Where Temple's bound loses for ¹A₁′, ³A₂″ and ³E′ in H₅³⁺ (trigonal bipyramid, R = 3 bohr)

Two electrons move in the continuum around fixed nuclei: H(1) and H(2) are the poles of a trigonal bipyramid with every edge R, and H(3), H(4) and H(5) go round its equator, where R = 3. In atomic units Ĥ = h₁ + h₂ + 1/r₁₂, with h = −∇²/2 − 1/r_H(1) − 1/r_H(2) − 1/r_H(3) − 1/r_H(4) − 1/r_H(5). Energies omit the nuclear repulsion, 9·1/3 + 1/4.899 ≈ 3.204. The point group is D3h, with H(1) at (0, 0, 2.45) and H(3) at (1.73, 0, 0) and the others placed by symmetry. In each of the sectors ¹A₁′ (totally symmetric), ³A₂″ (transforming like z) and ³E′ (transforming like x), the levels are E₀ ≤ E₁ ≤ …, with each multiplet counted once. How is a trial function's residual spread over kinetic energy, and what does weighting it gain?

Bounds are rounded outwards (lower ones and ρ down, upper ones up), and gaps and percentages come from the printed numbers. Gaps, w and w·m are rounded up, and shares of ‖r‖² down.

Certified lower bounds on the levels of h include −2.0927 (1a₁′), −1.7157 (1a₂″), −1.6862 (1e′), −1.4895 (2a₁′), −1.0963 (2e′) and −0.9363 (2a₂″). Their sums bound the levels of Ĥ, as the repulsion is positive. Bazley's projection, 1/r₁₂ ≥ (Q r₁₂ Q)⁻¹ with Q spanned by the pairs of 32 orbitals, restores part of it:

sector | some low configurations without repulsion | Bazley's E₀ ≥ | Bazley's E₁ ≥
¹A₁′ | (1a₁′)² −4.1854, 1a₁′ 2a₁′ −3.5822, (1a₂″)² −3.4314 | −3.7352 | −3.2586
³A₂″ | 1a₁′ 1a₂″ −3.8084, 1a₂″ 2a₁′ −3.2052, 1a₁′ 2a₂″ −3.0290 | −3.4896 | −2.9470
³E′ | 1a₁′ 1e′ −3.7789, 1a₁′ 2e′ −3.1890, 1e′ 2a₁′ −3.1757 | −3.4339 | −2.8780

For a normalized ψ of K symmetrized correlated Gaussians, λ = ⟨Ĥ⟩ is an upper bound and r = (Ĥ − λ)ψ is the residual. If λ < ρ ≤ E₁, then (Ĥ − E₀)(Ĥ − ρ) ≥ 0, which gives Temple's E₀ ≥ λ − ‖r‖²/(ρ − λ). Even with half its kinetic energy, h is certified to stay above −2.7. So with T the electrons' kinetic energy and any s > 0, Ĥ + c ≥ (T + s)/2 for c = 5.4 + s/2. Dividing the product by Ĥ + c discounts the residual's short wavelengths, and gives the weighted bound E₀ ≥ λ − μ(ρ + c)/(ρ − λ) for a certified μ ≥ 2⟨r|(T + s)⁻¹|r⟩. Both norms are rounded up far enough to cover the rounding of λ.

Both norms come from m(t) = ⟨r|exp(−tT)|r⟩, in which kinetic energies above about 1/t are damped: ‖r‖² = m(0), and μ must be at least 2∫exp(−st)m(t)dt over t > 0. That integrand is convex, so trapezoids overestimate it, and any μ ≥ Σ w·m will do. The weight w is exp(−st) times the lengths of the intervals beside t, with 2/s for the unbounded one. Each sector's first table has m for several bases, and that sum for the largest, all rounded up. Its second compares some smaller bases' gaps with their error, estimated by the height δ of their λ above the best one.

¹A₁′ has ρ = −3.259, s = 1 and c = 5.9:

t | m, K = 4 | m, K = 16 | m, K = 64 | w | w·m
0 | 0.448 | 0.182 | 0.0318 | 0.000100 | 3.18×10⁻⁶
0.0001 | not computed | not computed | 0.00504 | 0.000500 | 2.52×10⁻⁶
0.0005 | not computed | not computed | 0.00156 | 0.00190 | 2.97×10⁻⁶
0.002 | not computed | 0.0441 | 0.000613 | 0.00949 | 5.82×10⁻⁶
0.01 | 0.172 | 0.0108 | 0.000191 | 0.0476 | 9.10×10⁻⁶
0.05 | 0.0582 | 0.00297 | 5.19×10⁻⁵ | 0.181 | 9.40×10⁻⁶
0.2 | 0.0192 | 0.000848 | 1.15×10⁻⁵ | 0.778 | 8.95×10⁻⁶
1 | 0.00198 | 9.27×10⁻⁵ | 8.84×10⁻⁷ | 1.04 | 9.20×10⁻⁷

The sum is at most 4.29×10⁻⁵. With μ = 4.29×10⁻⁵ and λ = −3.724759 the gap is 4.29×10⁻⁵·2.641/0.465759 ≤ 0.000244, against Temple's 0.0318/0.465759 ≤ 0.0683. So E₀ ∈ [−3.725003, −3.724759].

K | λ | δ | ‖r‖² | μ | Temple gap/δ | weighted gap/δ
1 | −3.612 | 0.113 | 0.604 | 0.167 | 15 | 11
2 | −3.671 | 0.0538 | 0.553 | 0.0886 | 25 | 11
4 | −3.705 | 0.0198 | 0.448 | 0.0404 | 51 | 12
8 | −3.7196 | 0.00516 | 0.310 | 0.0114 | 130 | 13
16 | −3.7237 | 0.00106 | 0.182 | 0.00261 | 369 | 14

³A₂″ has ρ = −2.947, s = 1 and c = 5.9:

t | m, K = 4 | m, K = 16 | m, K = 64 | w | w·m
0 | 0.433 | 0.168 | 0.0304 | 0.000100 | 3.04×10⁻⁶
0.0001 | not computed | not computed | 0.00342 | 0.000500 | 1.71×10⁻⁶
0.0005 | not computed | 0.0730 | 0.000909 | 0.00190 | 1.73×10⁻⁶
0.002 | not computed | 0.0302 | 0.000401 | 0.00949 | 3.81×10⁻⁶
0.01 | 0.146 | 0.00767 | 0.000139 | 0.0476 | 6.62×10⁻⁶
0.05 | 0.0417 | 0.00236 | 4.10×10⁻⁵ | 0.181 | 7.43×10⁻⁶
0.2 | 0.0111 | 0.000598 | 9.47×10⁻⁶ | 0.778 | 7.37×10⁻⁶
1 | 0.00125 | 4.53×10⁻⁵ | 7.38×10⁻⁷ | 1.04 | 7.68×10⁻⁷

The sum is at most 3.25×10⁻⁵. With μ = 3.25×10⁻⁵ and λ = −3.484945 the gap is 3.25×10⁻⁵·2.953/0.537945 ≤ 0.000179, against Temple's 0.0304/0.537945 ≤ 0.0566. So E₀ ∈ [−3.485124, −3.484945].

K | λ | δ | ‖r‖² | μ | Temple gap/δ | weighted gap/δ
1 | −3.364 | 0.121 | 0.581 | 0.171 | 12 | 10
2 | −3.433 | 0.0519 | 0.585 | 0.0936 | 23 | 11
4 | −3.470 | 0.0149 | 0.433 | 0.0290 | 56 | 11
8 | −3.4808 | 0.00415 | 0.291 | 0.00889 | 131 | 12
16 | −3.48418 | 0.000765 | 0.168 | 0.00182 | 409 | 13

³E′ has ρ = −2.878, s = 1 and c = 5.9:

t | m, K = 4 | m, K = 16 | m, K = 64 | w | w·m
0 | 0.438 | 0.195 | 0.0389 | 0.000100 | 3.89×10⁻⁶
0.0001 | not computed | not computed | 0.00726 | 0.000500 | 3.63×10⁻⁶
0.0005 | not computed | not computed | 0.00240 | 0.00190 | 4.56×10⁻⁶
0.002 | not computed | 0.0431 | 0.000818 | 0.00949 | 7.77×10⁻⁶
0.01 | 0.135 | 0.0140 | 0.000279 | 0.0476 | 1.33×10⁻⁵
0.05 | 0.0502 | 0.00351 | 8.88×10⁻⁵ | 0.181 | 1.61×10⁻⁵
0.2 | 0.0164 | 0.000862 | 2.39×10⁻⁵ | 0.778 | 1.86×10⁻⁵
1 | 0.00122 | 9.50×10⁻⁵ | 1.79×10⁻⁶ | 1.04 | 1.87×10⁻⁶

The sum is at most 6.98×10⁻⁵. With μ = 6.98×10⁻⁵ and λ = −3.427156 the gap is 6.98×10⁻⁵·3.022/0.549156 ≤ 0.000385, against Temple's 0.0389/0.549156 ≤ 0.0709. So E₀ ∈ [−3.427541, −3.427156].

K | λ | δ | ‖r‖² | μ | Temple gap/δ | weighted gap/δ
1 | −3.293 | 0.134 | 0.687 | 0.189 | 12 | 10
2 | −3.382 | 0.0452 | 0.602 | 0.0697 | 26 | 9.2
4 | −3.406 | 0.0212 | 0.438 | 0.0341 | 39 | 9.2
8 | −3.4203 | 0.00686 | 0.356 | 0.0140 | 96 | 11
16 | −3.4259 | 0.00126 | 0.195 | 0.00289 | 282 | 13

At most 2.72 m(t) of ‖r‖² can lie at kinetic energies T < 1/t, so the rest lies higher. That share is shown for the largest basis, using a lower bound on its ‖r‖². The table also gives the factors by which the error and the two norms fall as K grows, and the enclosure's width relative to the ionization energy (the ion's ground energy, from a separate trial function, less this level's upper bound: −2.092 + 3.724 = 1.632 for ¹A₁′, −2.092 + 3.484 = 1.392 for ³A₂″, −2.092 + 3.427 = 1.335 for ³E′).

sector | share of ‖r‖² | K | δ falls by | μ by | ‖r‖² by | width | seconds for the largest basis
¹A₁′ | 1 − 2.72·0.00156/0.0317 ≥ 86% at T > 2000 | 4 → 16 | 19 | 15 | 2.5 | 0.015% | 44
³A₂″ | 1 − 2.72·0.000909/0.0302 ≥ 91% at T > 2000 | 4 → 16 | 19 | 16 | 2.6 | 0.013% | 44
³E′ | 1 − 2.72·0.00240/0.0388 ≥ 83% at T > 2000 | 4 → 16 | 17 | 12 | 2.2 | 0.029% | 45